Temple and Schur bounds for Ni₄Cu as a four-armed star

Site 1 is Cu²⁺ (s = 1/2); sites 2, 3, 4, 5 are Ni²⁺ (s = 1). H = Σ J Sᵢ·Sⱼ over 4 bonds (model values, cm⁻¹):
J = 20 on 1–2, 1–4, 1–5
J = 16 on 1–3
Bound E(S), the lowest energy of total spin S, and find the ground state's spin.

Bounds are rounded outwards (lower ones down, upper ones up), and the terms of Schur's sum are rounded up. Errors and differences come from the printed numbers.

With S(…) summing spins, H is H₀ = 20 S₁·S(2,3,4,5) plus V = −4 S₁·S₃. If S(2,5), S(2,4,5) and S(2,3,4,5) have spins a, b and c, H₀ has Kambe's levels ε = −10 c(c+1) + 10 S(S+1) − 7.5. Also −4 S₁·S₃ ≥ −4×(1/2)×1 = −2.

By Weyl, a sector's nth level is at least its nth ε − 2; ρ is this bound for n = 2. Its first Kambe state has ⟨H⟩ = η ≥ E, where each bond of V adds J × projection factors × the dot product of the groups it joins. V's squared elements w to other states follow from 6j symbols, and only nonzero ones are listed. Temple gives E ≥ η − Σw/(ρ − η) if η < ρ. The Schur complement gives E ≥ L if L < ρ and Σ w/(ε − 2 − L) ≤ η − L.

S = 7/2, 4 multiplets: (a, b, c) = (2, 3, 4) at ε = −50, (1, 2, 3) at 30, (2, 2, 3) at 30, (2, 3, 3) at 30.
  η = −50 − 4×(1/4)×(−5/2) = −47.5, and ρ = 28.
  To (2, 3, 3) at 30: w = 4²×27/64 = 6.75
  Temple: E ≥ −47.5 − 6.75/75.5 ≥ −47.5895.
  Schur: L = −47.5893 works, as 6.75/75.5893 ≤ 0.0893 ≤ 0.0893.

S = 5/2, 9 multiplets: (a, b, c) = (1, 2, 3) at ε = −40, (2, 2, 3) at −40, (2, 3, 3) at −40, (0, 1, 2) at 20, …
  η = −40 − 4×(1/3)×(−2) = −112/3, between −37.33334 and −37.33333. The lowest ε is degenerate, so Weyl's E ≥ −42 stands.

Diagonalization certifies −47.58757 ≤ E(7/2) ≤ −47.58756. Errors from that upper end, relative to η − E ≈ −47.5 + 47.58756 = 0.08756, with Schur and Ritz keeping the lowest Kambe states exactly:
  Weyl: ≥ −52 (5039%)
  Temple: ≥ −47.5895 (2.2%)
  1 state: ≥ −47.5893 (2.0%), ≤ −47.5 (100%)
Second-order perturbation theory, −47.5 − 6.75/80 ≈ −47.5844, is too high by 3.6% of η − E.

For other spins Weyl gives E(3/2) ≥ −32 from (0, 1, 2), E(1/2) ≥ −22 from (1, 0, 1), E(9/2) ≥ 38 from (2, 3, 4). So S = 7/2 is lowest, by between −42 + 47.58756 = 5.58756 and −37.33333 + 47.58757 = 10.25424 cm⁻¹.